Quenched free energy of a disordered mixture of dimers and trimers on a chain

Rods of two and three sites cover part of an infinite chain without overlapping. A step adds a site, with weight u if a dimer starts there, v if a trimer does, or w if it is empty. Steps are independently of type A with w = 2 or B with w = 3, equally likely, and u = 1 and v = 1 throughout. Bound γ = lim ⟨ln Z⟩/N = −βf per step.

Bounds are rounded outwards (lower ones down, upper ones up), and the gaps between them come from the printed numbers.

The state is how many further sites are already covered, 0, 1 or 2. From the old state (row) to the new (column), the transfer matrices are A = [2 1 1; 1 0 0; 0 1 0] and B = [3 1 1; 1 0 0; 0 1 0].

By Jensen, averaging Z itself bounds γ from above: (1/2)A + (1/2)B = [5 2 2; 2 0 0; 0 2 0]/2 has the characteristic polynomial 2λ³ − 5λ² − 2λ − 2 and top eigenvalue 2.9533, so γ ≤ 1.0830. Multiplying each type's matrix by some c > 0 only adds ⟨ln c⟩ to γ, but can improve this annealed bound (Morita). Annealing shifts the types' frequencies to 0.429 and 0.571, and c = (4, 3) counters that. It gives [17 7 7; 7 0 0; 0 7 0]/2, with eigenvalue 10.1276, and subtracting (1/2) ln 4 + (1/2) ln 3 leaves γ ≤ 1.0729. Such weights on runs of 2, 3 and 4 steps give 1.0727994, 1.0727994 and 1.0727994. From below, ln Z is convex in the entries' logarithms, so each entry may be replaced by its geometric mean: [2.44949 1 1; 1 0 0; 0 1 0] has eigenvalue 2.91102, and γ ≥ 1.0685.

End the product of matrices with the column e = (3, 1, 1), which doesn't change γ. A step M after the k steps W multiplies Z by a weighted mean of the ratios of WMe's components to We's, whatever came earlier. So the mean logarithms of the least and greatest ratio bound γ.
k = 0: Ae = (8, 3, 1): 1 to 3; Be = (11, 3, 1): 1 to 11/3. So ln 1 ≤ γ ≤ (1/2) ln 3 + (1/2) ln(11/3), or 0.000 ≤ γ ≤ 1.199.
k = 1: AAe = (20, 8, 3): 5/2 to 3; ABe = (26, 11, 3): 3 to 11/3; BAe = (28, 8, 3): 28/11 to 3; BBe = (37, 11, 3): 3 to 11/3. So (1/4) ln(5/2) + (1/2) ln 3 + (1/4) ln(28/11) ≤ γ ≤ (1/2) ln 3 + (1/2) ln(11/3), or 1.011 ≤ γ ≤ 1.199.
k = 2: AAAe = (51, 20, 8): 5/2 to 8/3; AABe = (66, 26, 11): 13/4 to 11/3; ABAe = (67, 28, 8): 28/11 to 8/3; ABBe = (88, 37, 11): 37/11 to 11/3; BAAe = (71, 20, 8): 5/2 to 8/3; BABe = (92, 26, 11): 13/4 to 11/3; BBAe = (95, 28, 8): 28/11 to 8/3; BBBe = (125, 37, 11): 37/11 to 11/3. So 1.060 ≤ γ ≤ 1.141.
k = 3: AAAAe = (130, 51, 20): 5/2 to 51/20; AAABe = (169, 66, 26): 13/4 to 169/51; AABAe = (170, 67, 28): 28/11 to 67/26; AABBe = (224, 88, 37): 37/11 to 112/33; ABAAe = (170, 71, 20): 5/2 to 170/67; ABABe = (221, 92, 26): 13/4 to 221/67; ABBAe = (226, 95, 28): 28/11 to 113/44; ABBBe = (298, 125, 37): 37/11 to 149/44; BAAAe = (181, 51, 20): 5/2 to 51/20; BAABe = (235, 66, 26): 13/4 to 235/71; BABAe = (237, 67, 28): 28/11 to 67/26; BABBe = (312, 88, 37): 37/11 to 78/23; BBAAe = (241, 71, 20): 5/2 to 241/95; BBABe = (313, 92, 26): 13/4 to 313/95; BBBAe = (321, 95, 28): 28/11 to 321/125; BBBBe = (423, 125, 37): 37/11 to 423/125. So 1.060 ≤ γ ≤ 1.074.

Gaps are relative to the plain annealed bound's excess over the last row's midpoint, 0.0102.
k | sequences | γ ≥ | γ ≤ | gap | time
3 | 16 | 1.060 | 1.074 | 137% | <0.01 s
4 | 32 | 1.0717 | 1.0736 | 19% | <0.01 s
5 | 64 | 1.07272 | 1.07345 | 7.2% | <0.01 s
6 | 128 | 1.072723 | 1.072805 | 0.80% | <0.01 s
7 | 256 | 1.072784 | 1.072805 | 0.21% | <0.01 s
8 | 512 | 1.0727988 | 1.0728049 | 0.060% | <0.01 s
10 | 2,048 | 1.07279912 | 1.07279935 | 0.0023% | 0.01 s

The periodic chain AB = [7 3 2; 3 1 1; 1 0 0] grows at 1.0692 per step, below γ. Long pure stretches, with eigenvalues 2.5468 and 3.3830, give 1.0768, above γ.